Choosing N-representability conditions beyond P, Q and G: 5 electrons in 6 orbitals of C₆⁺ as a straight chain with spacing 1.25 Å

C₆⁺, as a straight chain with spacing 1.25 Å. It lies along z. We keep 5 electrons in 6 localized ROHF/6-31G orbitals of the doublet, and freeze the other 30. Filled in the mean field: 1 = σ(C4–C5), 2 = πy(C4–C5). Half filled: 3 = px(C1) + px(C2) − px(C3) − px(C4) + px(C5) + px(C6). Empty: 4 = πy*(C4–C5), 5 = πx*(C3–C4), 6 = σ*(C4–C5).

H = Σ h_pq E_pq + ½ Σ (pq|rs)(E_pq E_rs − δ_qr E_ps), where E_pq = a_p†a_q + b_p†b_q, and a and b annihilate up and down electrons. Our bounds are for this finite model, defined by these rounded integrals, with h_pq = h_qp, (pq|rs) = (qp|rs) = (rs|pq) and all others zero. All energies are in millihartree.
h11 = −3292, h22 = −2374, h33 = −1706, h44 = −2093, h55 = −1634, h66 = −1782, h16 = 6, h24 = −8, h35 = −349
(11|11) = 771, (11|22) = 502, (11|33) = 293, (11|44) = 538, (11|55) = 418, (11|66) = 734, (22|22) = 432, (22|33) = 271, (22|44) = 458, (22|55) = 340, (22|66) = 508, (33|33) = 280, (33|44) = 290, (33|55) = 315, (33|66) = 303, (44|44) = 519, (44|55) = 396, (44|66) = 563, (55|55) = 478, (55|66) = 431, (66|66) = 753
(12|12) = 62, (13|13) = 6, (14|14) = 30, (15|15) = 23, (16|16) = 150, (23|23) = 5, (24|24) = 126, (25|25) = 7, (26|26) = 29, (34|34) = 6, (35|35) = 74, (36|36) = 11, (45|45) = 12, (46|46) = 52, (56|56) = 30
(11|16) = 4, (11|24) = 8, (11|35) = 110, (22|16) = −12, (22|24) = −15, (22|35) = 72, (33|16) = 11, (33|24) = 12, (44|16) = 17, (44|24) = 20, (44|35) = 79, (55|16) = 64, (55|24) = 66, (66|16) = −4, (66|35) = 115
(12|14) = 5, (12|26) = −4, (12|46) = 53, (13|15) = 11, (13|36) = 2, (13|56) = 7, (14|26) = 28, (14|46) = 7, (15|36) = 10, (15|56) = 21, (16|24) = 105, (16|35) = 6, (23|25) = 4, (23|34) = 1, (23|45) = 3, (24|35) = −2, (25|34) = 3, (25|45) = 5, (26|46) = −1, (34|45) = 7, (36|56) = 17

How cheaply can we bound the energy E of the lowest doublet to within 0.2? The variational 2-RDM (two-electron reduced density matrix) lower bound, or bootstrap, is a semidefinite program. Its unknowns are the one- and two-body moments (expectation values), and it minimizes ⟨H⟩ under conditions that the true state meets. The moments that it finds, the minimizer, need not be those of any state. They can be taken real, and averaged over spin rotations and the changes of orbitals' signs that leave H unchanged. For an open shell, averaging over rotations makes the program smaller but the bound weaker. We start with the sum rules ⟨N⟩ = 5, ⟨E_pq N⟩ = 5⟨E_pq⟩ and ⟨S²⟩ = ¾, and with ⟨O†O⟩ ≥ 0 for every O that removes two electrons (the P condition), adds two (Q) or moves one (G). At each step we try further conditions, going on to larger ones, up to a limit, if none gains much. We shortlist them by their results, and from that list keep the cheapest that meets the target, or else the cheapest that gains at least three quarters as much as the best.

For orbital 1, say, α1 = a1†a1, β1 = b1†b1, α1′ = 1 − α1, n1 = E11, m1 = 2 − n1, q1 = n1 − 1, S1 is its spin, and z1, s1 and d1 project on zero, single and double occupation. A configuration lists the number of electrons in each orbital. The upper bound comes from a truncated configuration-interaction (CI) trial state, here CI in the configurations 221000, 201200, 111101, 021002, 211100, 021200, 201002, 001202, 021020, 210110, 120011 and 022010, at −8872.322. Its main configurations, with their weights rounded down, are 221000 97.5%, 201200 1.5%, 111101 0.58%, 021002 0.19%, 211100 0.02%, 021200 0.02%. We build several such states with the help of full CI, which is affordable here, and pick one with a small error. Full CI also guides the search, by showing how much is left to gain. Numbers are computed in floating point unless they are called proved. Proved bounds are rounded outwards. Unproved energies and gains can be off by 1 in their last digit, as we round them so that they add up. Working uses the printed numbers, an expectation value given without working uses the unrounded moments, and a 0 may be a small number rounded.

Step 1. P, Q and G give −8873.954, which leaves a gap of 1.632. We show a few of the moments, rounded, in units of 10⁻⁴. We mostly pick ones that differ a lot from the trial state's, or that a test below depends on.
moment | meaning | trial state | minimizer
d4 | πy*(C4–C5) doubly occupied | 162 | 163
z1 | σ(C4–C5) empty | 24 | 28
m2n4 | holes in πy(C4–C5) times electrons in πy*(C4–C5) | 700 | 747
S1·S2 | spin correlation of σ(C4–C5) and πy(C4–C5) | −25 | −39
S2·S3 | spin correlation of πy(C4–C5) and orbital 3 | −1 | −45
S3·S4 | spin correlation of orbital 3 and πy*(C4–C5) | 0 | 33
E41E62 | electrons from σ(C4–C5) to πy*(C4–C5) and from πy(C4–C5) to σ*(C4–C5) | 117 | −64
Against the trial state, the minimizer changes the terms of H that move no electrons by +2.46. Among the others, it saves most on moving two electrons from σ(C4–C5) and πy(C4–C5) to πy*(C4–C5) and σ*(C4–C5) (−2.34).

To find the numbered tests, we scan thousands of simple inequalities at the minimizer, and pick a few that it breaks, favouring short ones with a large estimated gain.

(1) W = 3 S1·S6 + 2 S1·S2 vanishes unless σ(C4–C5) has an unpaired electron. If only orbital 6 has one too, W ≥ −9/4, and if only 2 has, W ≥ −3/2. If both have, W is 5/4 in the quartet and −5/4 ± ½√7 in the doublets. So, rounding down, W ≥ −(21/8) s1.
⟨(21/8) s1 + 3 S1·S6 + 2 S1·S2⟩ = (21/8)(54) + 3(−33) + 2(−39) ≈ −35, which is impossible. The trial state gives 5.8.

(2) X = m2 − n4, or 2 less the electrons in πy(C4–C5) and πy*(C4–C5), takes integer values, so X² ≥ X.
⟨X⟩ = ⟨m2 − n4⟩ = 429 − 413 = 16
⟨X²⟩ = ⟨m2 + n4 + 2 z2 + 2 d4 − 2 m2n4⟩ = 429 + 413 + 2(164) + 2(163) − 2(747) = 2
⟨½X(X − 1)⟩ = ½(2) − ½(16) = −7, which is impossible. The trial state gives 7.3. Mixing in 7/14.3 ≈ 49% of the trial state would repair it, so alone it can close at most that much of the gap.

Erdahl's T1 condition is ⟨O†O + OO†⟩ ≥ 0 for any sum O of products of three annihilators. The three-body terms cancel. T2 is like T1, but for products of a creator followed by two annihilators. Braces limit O to some orbitals. Three sets in braces give the orbitals for each of O's three factors. Doublet or quartet limits O to that spin.
A condition's cost is its number of Lagrange multipliers: one for an equation or inequality, and r(r + 1)/2 for each spin block with r rows, which makes 2034 for P, Q and G. Its least eigenvalue is that of its matrix at the current minimizer, in the moments' units, with a row for each distinct product of operators. Its gain is the rise in the bound when we add it and solve again.
To search for good orbitals for a type of condition, we estimate the gains of many choices, solve with up to three of the most promising, and list the best. Other candidates may just take the orbitals of a numbered test. In all we solve with 12 conditions, and list 7.
condition | cost | least eigenvalue | gain
(2) alone | 1 | – | 0.016
(1) alone | 1 | – | 0.112
(2) for every choice of orbitals | 15 | – | 0.016
quartet T2 on {1,2,6} | 45 | −9.4 | 0.222
T1 on {1}{2,6}{1,4,6} | 51 | −4.9 | 0.286
quartet T2 on {1,4,6}†{1,4,6}{2,4,6} | 171 | −11 | 0.662
T2 on {1,6}†{1,6}{2,4} | 172 | −9.7 | 0.611
We keep quartet T2 on {1,4,6}†{1,4,6}{2,4,6}, and the gap falls to 0.970.

Step 2. The unit is now 10⁻⁵.
moment | meaning | trial state | minimizer
z2 | πy(C4–C5) empty | 1609 | 1756
m2q3 | holes in πy(C4–C5) times excess electrons in orbital 3 | −5 | 230
S1·S4 | spin correlation of σ(C4–C5) and πy*(C4–C5) | 143 | 173
S2·S3 | spin correlation of πy(C4–C5) and orbital 3 | −6 | −593
E61E42 | electrons from σ(C4–C5) to σ*(C4–C5) and from πy(C4–C5) to πy*(C4–C5) | −13750 | −14294

(3) The spin of πy(C4–C5) can't pair fully with σ(C4–C5) and πy*(C4–C5) at once. They have spin j ≤ 1, and its product with a spin ½ is at least −(j + 1)/2. So S2·(S1 + S4) ≥ −s2.
⟨s2 + S1·S2 + S2·S4⟩ = 494 + (−276) + (−302) = −84, which is impossible. The trial state gives 15.9. So alone it can close at most 84/99.9 ≈ 84% of the gap.

(4) X = α3 + β3 + α5 − α2′ takes integer values, so X(X − 1) ≥ 0.
⟨½X(X − 1)⟩ = ⟨α2′ − α2′α3 − α2′β3 − α2′α5 + α3β3 + α3α5 + β3α5⟩ = 2003 − 1257 − 861 − 23 + 44 + 0 + 7 = −87, which is impossible. The trial state gives 14.5.

(5) The spin of πy*(C4–C5) can couple to σ(C4–C5) only while that holds one electron, and S1·S4 is −¾ in a singlet and ¼ in a triplet. So S1·S4 ≤ ¼ s1.
⟨¼ s1 − S1·S4⟩ = ¼(623) − 173 = −17.25, which is impossible. The trial state gives 4.6.

We can ask that a few orbitals have a positive reduced density matrix, with only the electron numbers and spins that the other orbitals can complete. Its higher moments are new unknowns, shared with any other condition on those orbitals. A triangle inequality says that the probabilities of an occupation pattern on three spin orbitals and of its opposite have a nonnegative sum. A density matrix has a row for each allowed state. Higher moments are chosen to make the least eigenvalue as large as possible, even where kept conditions share them.
We solve with 19 conditions, and list 12.
condition | cost | least eigenvalue | gain
(3) alone | 1 | – | 0.008
(4) alone | 1 | – | 0.032
density matrix of {1,4} | 15 | −8.6 | 0.036
(5) for every choice of orbitals | 30 | – | 0.044
T1 on {1}{2,4}{4,6} | 34 | −25 | 0.060
quartet T2 on {1,2,6} | 45 | −41 | 0.020
(4) for every choice of orbitals | 60 | – | 0.032
density matrix of {1,2,4} | 104 | −3.0 | 0.051
T2 on {2,6}†{1,4}{2,6} | 172 | −44 | 0.048
density matrices of {1,2,6} and {2,4,6} | 208 | −6.9 | 0.162
T1 on {1,2,4,6} | 220 | −52 | 0.073
all triangle inequalities | 440 | −149 | 0.020
The last addition has cut the gain of quartet T2 on {1,2,6} from 0.222 to 0.020. We keep the density matrices of {1,2,6} and {2,4,6}, and the gap falls to 0.808.

Step 3. The unit is now 10⁻⁴.
moment | meaning | trial state | minimizer
d5 | πx*(C3–C4) doubly occupied | 1 | 3
S2·S3 | spin correlation of πy(C4–C5) and orbital 3 | −1 | −47
S2·S5 | spin correlation of πy(C4–C5) and πx*(C3–C4) | 0 | −3
S3·S4 | spin correlation of orbital 3 and πy*(C4–C5) | 0 | 46
E61E42 | electrons from σ(C4–C5) to σ*(C4–C5) and from πy(C4–C5) to πy*(C4–C5) | −1375 | −1409

(6) While πx*(C3–C4) holds one electron, the other orbitals have spin 0 or 1, to make ½ in all. Then S5·S = ½(S² + S5² − (S − S5)²) is ¾ or −¼. So S5·S ≥ −¼ s5.
⟨S5·S⟩ = ⟨¾ s5 + S1·S5 + S2·S5 + S3·S5 + S4·S5 + S5·S6⟩ = ¾(3) + (−2) + (−3) + (−1) + 1 + (−1) = −3.75
⟨¼ s5 + S5·S⟩ = ¼(3) + (−3.75) = −3, which is impossible. The trial state gives 0.5.

(7) The spin of πx*(C3–C4) can't pair fully with σ(C4–C5), πy(C4–C5) and σ*(C4–C5) at once. They have spin j ≤ 3/2. So S5·(S1 + S2 + S6) ≥ −(5/4) s5.
⟨(5/4) s5 + S1·S5 + S2·S5 + S5·S6⟩ = (5/4)(3) + (−2) + (−3) + (−1) = −2.25, which is impossible. The trial state gives 0.8. So alone it can close at most 2.25/3.05 ≈ 74% of the gap.

We solve with 39 conditions, and list 12. From a long list like this one we also drop some at random, but never the best of all.
condition | cost | least eigenvalue | gain
(6) alone | 1 | – | 0.018
(7) alone | 1 | – | 0.007
(6) for every choice of orbitals | 6 | – | 0.020
T1 on {1,3,5} | 37 | −2.1 | 0.012
quartet T2 on {2,3,5} | 45 | −1.2 | 0.004
T1 on {1,2,4,6} | 220 | −1.3 | 0.039
T2 on {1,5}†{3,5}{1,3,6} | 308 | −3.7 | 0.027
density matrices of {1,2,3}, {1,3,4}, {1,3,5} and {3,5,6} | 416 | −3.7 | 0.101
density matrix of {1,2,4,6} | 846 | −0.09 | 0.372
T2 on {5,6}†{1,4,5,6}{2,4,5,6} | 1291 | −2.3 | 0.044
all of T1 | 2695 | −33 | 0.308
quartet T2 on {1,3,4,5,6}†{1,3,4,5,6}{2,3,4,5,6} | 2850 | −3.4 | 0.256
We keep the density matrix of {1,2,4,6}, and the gap falls to 0.436.

Step 4. The unit is now 10⁻⁵.
moment | meaning | trial state | minimizer
m1q3 | holes in σ(C4–C5) times excess electrons in orbital 3 | 2 | −88
S2·S3 | spin correlation of πy(C4–C5) and orbital 3 | −6 | −885
S3·S4 | spin correlation of orbital 3 and πy*(C4–C5) | 5 | 753
E31² | a pair from σ(C4–C5) to orbital 3 | 0 | 10
E61E42 | electrons from σ(C4–C5) to σ*(C4–C5) and from πy(C4–C5) to πy*(C4–C5) | −13750 | −13985
Against the trial state, the minimizer changes the terms of H that move no electrons by +0.73. Among the others, it saves most on moving two electrons from σ(C4–C5) and πy(C4–C5) to πy*(C4–C5) and σ*(C4–C5) (−0.42), then two electrons from σ(C4–C5) and orbital 3 to πx*(C3–C4) and σ*(C4–C5) (−0.24), then a pair from σ(C4–C5) to πx*(C3–C4) (−0.14).

(8) An orbital that is empty or doubly occupied acts as a spin ½ (Anderson's pseudospin), which adding a pair flips. W = ¼[(n1 − 1)(n3 − 1) + (E13² + E31²)] is a product of the pseudospins of σ(C4–C5) and orbital 3. It is ¼ or −¾ if neither is singly occupied, and otherwise 0. So W ≤ ¼(1 − s3).
⟨¼(1 − s3) − W⟩ = ⟨¼ − ¼ q3 − ¼ s3 + ¼ m1q3 − ½ E31²⟩ = 25000 − ¼(−29) − ¼(99954) + ¼(−88) − ½(10) = −8.25, which is impossible. The trial state gives 5.2.

(9) This tests the spins and occupations of πy(C4–C5), orbital 3 and πy*(C4–C5) with the T1 operators u = a2a3b4 and v = a2b3a4, writing (u,v) for ⟨u†v + vu†⟩.
(u,u) = ⟨α2α3β4 + α2′α3′β4′⟩ = ⟨α2′ − α2′α3 − α2′β4 + α3β4⟩ = 1940 − 1259 − 1641 + 707 = −253, which is already impossible
(v,v) = ⟨α2β3α4 + α2′β3′α4′⟩ = ⟨α2′ − α2′β3 − α2′α4 + β3α4⟩ = 1940 − 669 − 1877 + 707 = 101
(u,v) = ⟨−a3†b4†b3a4⟩ = 502
For O = u − v, (O,O) = −253 + 101 − 2(502) = −1156, which is impossible. The trial state gives 331.

We solve with 6 conditions, and list 5.
condition | cost | least eigenvalue | gain
T1 on {2}{3}{4} | 4 | −628 | 0.006
density matrix of {1,3} | 15 | −34 | 0.003
density matrices of {1,3,4}, {2,3,4}, {3,4,5} and {3,4,6} | 416 | −76 | 0.017
quartet T2 on {1,2,5,6}†{1,3,5,6}{2,3,5,6} | 820 | −319 | 0.073
all of T1 | 2695 | −649 | 0.188
We keep all of T1, and the gap falls to 0.248.

Step 5. The unit is now 10⁻⁶.
moment | meaning | trial state | minimizer
s3 | orbital 3 singly occupied | 999873 | 999591
S1·S3 | spin correlation of σ(C4–C5) and orbital 3 | −2 | 53
S3·S4 | spin correlation of orbital 3 and πy*(C4–C5) | 46 | 207
E61E42 | electrons from σ(C4–C5) to σ*(C4–C5) and from πy(C4–C5) to πy*(C4–C5) | −137498 | −138444
E61E53 | electrons from σ(C4–C5) to σ*(C4–C5) and from orbital 3 to πx*(C3–C4) | −1517 | −6333

(10) While orbital 3 holds one electron, the other orbitals have spin 0 or 1, to make ½ in all. Then S3·S = ½(S² + S3² − (S − S3)²) is ¾ or −¼. So S3·S ≤ ¾ s3.
⟨S3·S⟩ = ⟨¾ s3 + S1·S3 + S2·S3 + S3·S4 + S3·S5 + S3·S6⟩ = ¾(999591) + 53 + (−95) + 207 + (−95) + (−17) ≈ 749746
⟨¾ s3 − S3·S⟩ = ¾(999591) − 749746 ≈ −53, which is impossible. The trial state gives 14.6.

T2′ extends T2 by letting each of its two squares add its own single annihilators, on any of the same orbitals, to O. Three-positivity is ⟨O†O⟩ ≥ 0 for every O with terms of degree one and three, with the three-body moments as new unknowns.
We solve with 10 conditions, and list 6.
condition | cost | least eigenvalue | gain
(10) for every choice of orbitals | 6 | – | 0.001
quartet T2 on {1,2,5}†{1,3,4,5,6}{2,3,4,5,6} | 1035 | −40 | 0.011
three-positivity on {1,2,3} | 1094 | 52 | 0.000
T2 on {1,3,5,6}†{2,4}{1,3,5,6} | 2608 | −51 | 0.013
three-positivity on {1,3,5,6} | 5732 | −120 | 0.057
T2′ on {3,4,5,6}†{2,4,6}{1,2,3,4,5,6} | 8436 | −43 | 0.016
We keep three-positivity on {1,3,5,6}, and the gap falls to 0.191.

These five additions cost 9652, and meet the target. Leaving out each addition in turn would lose 0.000, 0.000, 0.238, 0.114 and 0.057. So the density matrices of {1,2,6} and {2,4,6}, the costliest that the target can spare, could now be dropped, which would save 208 and leave a gap of 0.191. For comparison, P, Q and G would leave 0.690 with all of T1 at a cost of 2695, or 0.106 with all of T2′ at a cost of 30201.

For the member of the multiplet with Sz = S, which S₊ annihilates, instead of the average over rotations, P, Q and G alone would cost 5772 and leave an energy gap of 1.229.

For the conditions that we kept, the Lagrange multipliers write H as a constant plus terms with nonnegative expectation values (a sum-of-squares certificate, too long to print). Rounding them and the trial state, checking in exact arithmetic and rounding the result outwards proves −8872.514 ≤ E ≤ −8872.321.
Evaluating the certificate in the trial state shows where the remaining gap is, rounded so as to add up: 0.017 in P, 0.045 in G, 0.010 in the density matrices of {1,2,6} and {2,4,6}, 0.048 in the density matrix of {1,2,4,6}, 0.043 in all of T1 and 0.028 in three-positivity on {1,3,5,6}. The other conditions have under 0.001 each. Full CI gives −8872.402, so 0.080 of the gap is the trial state's own error.